Sturmian bounds for H₆⁵⁺ as a piece of the body-centred cubic lattice

Nuclei 1–6, each of charge 1, are fixed at (0,3,1), (1,0,0), (1,2,0), (2,1,1), (3,2,0) and (3,2,2), in units of 2/√3. An electron in ℝ³, at distances r₁, …, r₆ from them, has H = −½Δ − 1/r₁ − … − 1/r₆ in atomic units. We enclose its ground energy E.

Bounds are rounded outwards (lower ones down, upper ones up), and the ratios Mv/v up for E's lower bound and down for its upper one. Gaps and percentages of −E come from the printed bounds.

The point group is C₁, and no two sites are equivalent. The table gives the distances Rᵢⱼ, the potential of the other charges Zⱼ, and ⟨H⟩ (rounded up) in each nucleus's own 1s orbital. Distances, overlaps and matrices are shown rounded, but used unrounded.
site | to 1 | to 2 | to 3 | to 4 | to 5 | to 6 | Σ Zⱼ/Rᵢⱼ | 1s energy
1 | 0 | 3.83 | 2 | 3.27 | 3.83 | 3.83 | 1.59 | −2.05
2 | 3.83 | 0 | 2.31 | 2 | 3.27 | 4 | 1.75 | −2.20
3 | 2 | 2.31 | 0 | 2 | 2.31 | 3.27 | 2.17 | −2.58
4 | 3.27 | 2 | 2 | 0 | 2 | 2 | 2.31 | −2.69
5 | 3.83 | 3.27 | 2.31 | 2 | 0 | 2.31 | 1.93 | −2.37
6 | 3.83 | 4 | 3.27 | 2 | 2.31 | 0 | 1.75 | −2.20
Site 4 gives E ≤ −2.69, and merging all 6 units of charge gives E ≥ −18.

In the inner product of −½Δ + k²/2, k/rᵢ = Σₙ Pᵢₙ/n, where Pᵢₙ projects on the n² Sturmians of shell n about site i (hydrogen orbitals, all with exponent k). So H ≥ −k²/2 exactly when K = Σ ZᵢPᵢₙ/n is at most k (Birman–Schwinger). Past shell N, replacing 1/n by 1/(N+1) raises K and gives a lower bound on E, while replacing it by 0 gives an upper bound. As Σₙ Pᵢₙ = 1, either leaves a finite matrix.

For N = 1, K ≤ 3 + ½Σ ZᵢPᵢ₁, and that sum's nonzero eigenvalues are those of Mᵢⱼ = S(Rᵢⱼ)Zⱼ, with the overlap S(R) = (1+kR)e^(−kR). For a positive v, the top one lies between the least and greatest (Mv)ᵢ/vᵢ (Collatz–Wielandt). At k = 3.55, S(2) = 0.0067, S(2.31) = 0.0025 and the rest are under 0.0005. With v = 1 the greatest ratio is 1.027. So K ≤ 3 + 1.027/2 ≤ 3.55, and E ≥ −6.30125.
For the upper bound, K ≥ Σ ZᵢPᵢ₁. At k = 1.52, S(2) = 0.193, S(2.31) = 0.135, S(3.27) = 0.042, S(3.83) = 0.020 and S(4) = 0.016. Here are M and a v:
M | 1 | 2 | 3 | 4 | 5 | 6 | v | Mv/v
1 | 1 | 0.020 | 0.193 | 0.042 | 0.020 | 0.020 | 3 | 1.571
2 | 0.020 | 1 | 0.135 | 0.193 | 0.042 | 0.016 | 4 | 1.623
3 | 0.193 | 0.135 | 1 | 0.193 | 0.135 | 0.042 | 6 | 1.552
4 | 0.042 | 0.193 | 0.193 | 1 | 0.193 | 0.193 | 7 | 1.542
5 | 0.020 | 0.042 | 0.135 | 0.193 | 1 | 0.135 | 5 | 1.585
6 | 0.020 | 0.016 | 0.042 | 0.193 | 0.135 | 1 | 4 | 1.600
So K reaches 1.542 ≥ 1.52, and E ≤ −1.1552.

More shells, with k tuned, give these bounds in interval arithmetic.
N | functions | tail 6/(N+1) | lower | upper | gap/(−E) | time
1 | 6 | 3 | −6.16 | −1.19 | 170% | 20 ms
2 | 30 | 2 | −3.74 | −1.81 | 66% | 30 ms
3 | 84 | 3/2 | −3.12 | −2.36 | 26% | 40 ms
4 | 180 | 6/5 | −3.00 | −2.72 | 9.6% | 70 ms
6 | 546 | 6/7 | −2.949 | −2.909 | 1.4% | 0.3 s
8 | 1224 | 2/3 | −2.941 | −2.923 | 0.62% | 1.5 s
9 | 1710 | 3/5 | −2.939 | −2.926 | 0.44% | 3.0 s
From N = 6 to 9 the gap falls like N^−2.8. The upper bound passes site 4's −2.69 by N = 4. An uncertified Ritz calculation in 294 Gaussians gives −2.934.

A cut only misprices the weight beyond it. Here, uncertified, are the N = 9 trial state's weights ⟨Pᵢₙ⟩ in percent, the Gaussians' ⟨1/rᵢ⟩ = −∂E/∂Zᵢ, and the same derivative of the N = 2 lower bound.
site | n=1 | 2 | 3 | 4 | 5 | 6 | n>6 | ⟨1/rᵢ⟩ | at N=2
1 | 1.1 | 4.9 | 16.3 | 30.2 | 28.6 | 12.6 | 6.3 | 0.368 | 0.851
2 | 4.3 | 14.1 | 31.4 | 33.0 | 12.7 | 1.8 | 2.7 | 0.489 | 0.977
3 | 20.3 | 29.6 | 29.9 | 15.5 | 2.4 | 0.8 | 1.5 | 0.736 | 1.19
4 | 35.5 | 36.4 | 20.5 | 5.1 | 1.2 | 0.5 | 0.8 | 0.924 | 1.49
5 | 9.9 | 23.1 | 35.3 | 24.0 | 4.7 | 1.0 | 2.0 | 0.599 | 1.08
6 | 3.7 | 12.4 | 28.5 | 32.5 | 15.7 | 3.7 | 3.5 | 0.467 | 0.965
So ⟨−½Δ⟩ ≈ −2.934 + 0.368 + 0.489 + 0.736 + 0.924 + 0.599 + 0.467 ≈ 0.65. Cutting only some sites from 6 shells to 2 drops the lower bound from −2.949 to −3.121 for {1} (5.9% of −E), −3.065 for {6} (4.0%), −3.048 for {2} (3.4%), −3.013 for {5} (2.2%), −2.993 for {3} (1.5%) and −2.969 for {4} (0.68%).

Taking one nucleus away, with the others fixed, releases its repulsion less the rise in E:
removed | N | new E | repulsion lost | net energy released
1 | 10 | [−2.5925, −2.5858] | [1.589, 1.590] | [1.235, 1.257]
2 | 8 | [−2.503, −2.488] | [1.750, 1.751] | [1.299, 1.328]
3 | 8 | [−2.364, −2.346] | [2.172, 2.173] | [1.579, 1.611]
4 | 8 | [−2.242, −2.224] | [2.306, 2.307] | [1.591, 1.623]
5 | 8 | [−2.431, −2.415] | [1.933, 1.934] | [1.409, 1.439]
6 | 10 | [−2.5227, −2.5154] | [1.750, 1.751] | [1.326, 1.348]
These bounds don't decide whether losing 3 or 4 releases most.